Ground-state phase diagram of the 4-state Potts model on the hyperkagome lattice

The infinite hyperkagome lattice has sites (1,−1,−1), (2,0,−1), (−1,1,−1), (1,0,0), (0,1,0), (−1,2,0), (−1,−1,1), (0,0,1), (2,2,1), (0,−1,2), (2,1,2), (1,2,2), repeated with periods (4,0,0), (0,4,0) and (0,0,4), with metric R² = x² + y² + z². Each site has one of 4 colours s, and H = Σ J δ(sᵢ, sⱼ), counting each pair once, with couplings labelled by symmetry class.

class | R² | example | pairs per site
1 | 2 | (1,0,0) to (0,1,0) | 2
2 | 6 | (2,0,−1) to (0,1,0) | 2
2′ | 6 | (1,0,0) to (−1,−1,1) | 1

Bound the ground-state energy per site, E₀, for all real J₁, J₂ and J₂′.

With spatial averages P = ⟨δ(sᵢ, sⱼ)⟩, the energy per site is E = 2J₁P₁ + 2J₂P₂ + J₂′P₂′. An inequality that holds in every state of a small cluster can be averaged over all the cluster's symmetry images. That makes it a linear constraint on these moments in any configuration, periodic or not. Below, a, b, c, … are the values on a cluster's sites, in order, and brackets give the classes of their pairs.

On the triangle a (1,−1,−1), b (1,0,0), c (0,1,0) [ab, bc in class 1; ac in 2′], weights 1, −1, 1 give ⟨Σ N²⟩ = 3 − 4P₁ + 2P₂′ ≥ 1, or L₁ = 1 − 2P₁ + P₂′ ≥ 0. Here N is the total weight of the sites of one colour, and 4 integers with a given sum have the least Σ N² when as equal as possible.
On the triangle a (2,0,−1), b (1,0,0), c (0,1,0) [ab, bc in 1; ac in 2], weights 1, −1, 1 give ⟨Σ N²⟩ = 3 − 4P₁ + 2P₂ ≥ 1, or L₂ = 1 − 2P₁ + P₂ ≥ 0.
On (1,0,0), (0,1,0), (−1,−1,1) [ab in 1; bc in 2; ac in 2′], weights 1, −1, 1 give ⟨Σ N²⟩ = 3 − 2P₁ − 2P₂ + 2P₂′ ≥ 1, or L₃ = 1 − P₁ − P₂ + P₂′ ≥ 0.
On the sites of L₃, weights −1, 1, 1 give ⟨Σ N²⟩ = 3 − 2P₁ + 2P₂ − 2P₂′ ≥ 1, or L₄ = 1 − P₁ + P₂ − P₂′ ≥ 0.
On the sites of L₃, weights 1, 1, −1 give ⟨Σ N²⟩ = 3 + 2P₁ − 2P₂ − 2P₂′ ≥ 1, or L₅ = 1 + P₁ − P₂ − P₂′ ≥ 0.

These, with the obvious P₁ ≥ 0, P₂ ≥ 0 and P₂′ ≥ 0, enclose a polytope with 7 vertices. As E is linear, its least value at a vertex bounds E₀ from below.

vertex | k with Lₖ = 0 | P₁ | P₂ | P₂′ | E
I | 1, 2, 3, 4, 5 | 1 | 1 | 1 | 2J₁ + 2J₂ + J₂′
II | 2, 4 | 1/2 | 0 | 1/2 | (2J₁ + J₂′)/2
III | 1, 2 | 1/2 | 0 | 0 | J₁
IV | 3, 5 | 0 | 1 | 0 | 2J₂
V | 4, 5 | 0 | 0 | 1 | J₂′
VI | – | 0 | 0 | 0 | 0
VII | 1, 3 | 1/2 | 1/2 | 0 | J₁ + J₂

Periodic structures realize these:
I: colour 1 everywhere.
II: colour 1 at (0,1,0), (3,2,0), (1,2,2), (0,3,2), (3,1,3), (1,3,3); otherwise colour 2, with periods (4,0,0), (0,4,0), (0,0,4) (12-site cell).
III: colour 1 at (0,1,0), (3,2,0), (3,1,3); colour 2 at (2,2,1), (2,1,2), (1,2,2); colour 3 at (1,0,0), (2,0,3), (1,3,3); otherwise colour 4, with periods (4,0,0), (0,4,0), (0,0,4) (12-site cell).
IV: colour 1 at (3,2,0), (0,0,1), (2,1,2), (1,3,3); colour 2 at (1,0,0), (2,2,1), (0,3,2), (3,1,3); otherwise colour 3, with periods (4,0,0), (0,4,0), (0,0,4) (12-site cell).
V: colour 1 at (0,0,1), (1,2,2), (3,1,3); colour 2 at (0,1,0), (2,2,1), (1,3,3); colour 3 at (1,0,0), (3,3,1), (2,1,2); otherwise colour 4, with periods (4,0,0), (0,4,0), (0,0,4) (12-site cell).
VI: colour 1 at (0,0,1), (2,2,1), (2,0,3); colour 2 at (1,0,0), (3,2,0), (1,2,2); colour 3 at (3,3,1), (3,1,3), (1,3,3); otherwise colour 4, with periods (4,0,0), (0,4,0), (0,0,4) (12-site cell).
VII: colour 1 at (1,0,0), (0,1,0), (3,2,0), (0,0,1), (2,2,1), (−1,3,1), (2,1,2), (1,2,2), (0,3,2), (1,−1,3), (2,0,3), (−1,1,3); otherwise colour 2, with periods (4,4,0), (4,0,4), (0,4,4) (24-site cell).

As all 7 are realized, the bound is always exact. A realized vertex is a ground state wherever no adjacent vertex (in brackets) is lower:
I: 2J₁ + 4J₂ + J₂′ ≤ 0 (II), J₁ + 2J₂ + J₂′ ≤ 0 (III), 2J₁ + J₂′ ≤ 0 (IV), J₁ + J₂ ≤ 0 (V), J₁ + J₂ + J₂′ ≤ 0 (VII).
II: 2J₁ + 4J₂ + J₂′ ≥ 0 (I), J₂′ ≤ 0 (III), J₂′ ≥ 2J₁ (V).
III: J₁ + 2J₂ + J₂′ ≥ 0 (I), J₂′ ≥ 0 (II), J₁ ≤ 0 (VI), J₂ ≥ 0 (VII).
IV: 2J₁ + J₂′ ≥ 0 (I), J₂′ ≥ 2J₂ (V), J₂ ≤ 0 (VI), J₁ ≥ J₂ (VII).
V: J₁ + J₂ ≥ 0 (I), 2J₁ ≥ J₂′ (II), 2J₂ ≥ J₂′ (IV), J₂′ ≤ 0 (VI).
VI: J₁ ≥ 0 (III), J₂ ≥ 0 (IV), J₂′ ≥ 0 (V).
VII: J₁ + J₂ + J₂′ ≥ 0 (I), J₂ ≤ 0 (III), J₂ ≥ J₁ (IV).

The last table starts from the box in which each moment has its own range, and admits the Lₖ by cluster size. It counts the region's vertices and those that a structure realizes. The searches whose results were kept took under 0.01 s, with candidate clusters and inequalities already listed.

inequalities | vertices | realized | relative volume
none | 8 | 4 | 2.40
up to 3 sites | 7 | 7 | 1.00